Barta bounds for the 6fφ level of BLi⁷⁺ at R = 1.5

An electron in ℝ³ has H = −½Δ − 5/r_A − 3/r_B in atomic units, with A and B fixed 1.5 apart. With ξ = (r_A+r_B)/1.5 and η = (r_B−r_A)/1.5, 6fφ is ρ³e^(3iφ)f(ξ)g(η), in cylindrical ρ and φ, where f has 2 nodes and g has no node. We enclose its energy E without any integral.

Bounds are rounded outwards (lower ones down, upper ones up). Gaps come from the printed bounds.

For E = −(8/9)p², 2r_Ar_B(H−E) acts on fg as the sum of
X = −(ξ²−1)∂² − 8ξ∂ + p²(ξ²−1) − 12ξ and Y = −(1−η²)∂² + 8η∂ + p²(1−η²) − 3η.
X's third eigenvalue α and Y's lowest β grow with p and cancel at 6fφ, so α + β ≥ 0 at some p proves E ≥ −(8/9)p². Barta's inequality, applied between the nodes, keeps them within the ranges of Xf/f and Yg/g for trial functions with the right numbers of nodes. These ratios have poles unless Xf and Yg vanish at the nodes.

From below, take p = 0.99, t = (ξ−1)/(ξ+1) in [0,1), and f = (ξ+1)^(2.07) e^(−0.99ξ)h(t). Then Xf/f has the term (1.98×6.07 − 12)ξ ≥ 0.0186, and the rest is −12.379 − 10.495t − [t(1−t)²h″ + (4 − 1.82t − 6.14t²)h′]/h. Put h = (t−0.541)(t−0.728)exp(∫v dt) with v ≈ −0.069 + 0.133t, which makes Xf vanish at 0.541 and 0.728. That makes the rest
0.786 − 1.464t + 1.117t² + 0.093t³ + 0.054t⁴ − 0.018t⁵,
whose turning and end values are 0.786 at t = 0, 0.335 at 0.60 and 0.567 at 1. Adding the ξ term's 0.0186, α ≥ 0.35.
Put g = exp(∫v dη) with v = 0.38. Then Yg/g = 0.980 − 3η − 0.980η² − (1−η²)(0.144) + 8η(0.38)
= 0.836 + 0.04η − 0.836η²,
whose turning and end values are −0.040 at η = −1, 0.836 at 0.02 and 0.040 at 1. So β ≥ −0.04, α + β ≥ 0.31, and E ≥ −(8/9)(0.99)² ≥ −0.872. Here and below, coefficients are shown rounded, but each step and value uses the exact ones.

From above, take p = 0.9672, and f = (ξ+1)^(2.2034) e^(−0.9672ξ)h(t). Then Xf/f has the term (1.9344×6.2034 − 12)ξ ≤ −0.00014304, and the rest is −13.0759 − 11.4652t − [t(1−t)²h″ + (4 − 1.462t − 6.4068t²)h′]/h. Put h = (t−0.55741)(t−0.73796)exp(∫v dt) with v ≈ 0.0800 − 0.0196t, which makes Xf vanish at 0.55741 and 0.73796. That makes the rest
−0.7994 + 0.0003t + 0.0342t² − 0.0407t³ + 0.0039t⁴ − 0.0004t⁵,
whose turning and end values are −0.7994 at t = 0, −0.7953 at 0.61 and −0.8021 at 1. Adding the ξ term's −0.00014304, α ≤ −0.795.
Put g = exp(∫v dη) with v = 0.3927. Then Yg/g = 0.9355 − 3η − 0.9355η² − (1−η²)(0.1542) + 8η(0.3927)
= 0.7813 + 0.1416η − 0.7813η²,
whose turning and end values are −0.1416 at η = −1, 0.7877 at 0.09 and 0.1416 at 1. So β ≤ 0.788, α + β ≤ −0.007, and E ≤ −(8/9)(0.9672)² ≤ −0.8315.

At p = 0.99, α's floor 0.35 becomes −1.55 with the node 0.541 at 0.531, −12.07 with the node 0.541 at 0.551, −22.88 with the node 0.728 at 0.718 and −4.00 with the node 0.728 at 0.738. At p = 0.99, β's floor −0.04 becomes −3.00 without the coefficient 0.38. Without (ξ+1)^(2.07), Xf/f would fall like −4.08ξ and give no bound.

Tuning p, the nodes and the polynomials in the two exponents, of the listed degrees in t and η, gives these bounds on E. It starts from a fit to the finite-difference results below. The slack is how far the floors lie under α and β at the true p.
degrees | lower | upper | gap/(−E) | slack under α, β | time
2, 0 | −0.959 | −0.769 | 23% | 0.0004, 4 | 70 ms
2, 1 | −0.856 | −0.831 | 3.0% | 0.0004, 0.7 | 50 ms
3, 2 | −0.83451 | −0.83411 | 0.048% | 4×10⁻⁶, 0.007 | 60 ms
3, 3 | −0.8343069 | −0.8342991 | 0.00093% | 4×10⁻⁶, 4×10⁻⁵ | 50 ms
4, 4 | −0.8343062 | −0.8343049 | 0.00016% | <10⁻⁶, 2×10⁻⁵ | 70 ms

Finite differences, uncertified, give E ≈ −0.834306 and α = −β ≈ −0.7046, with f vanishing at t ≈ 0.556 and 0.737.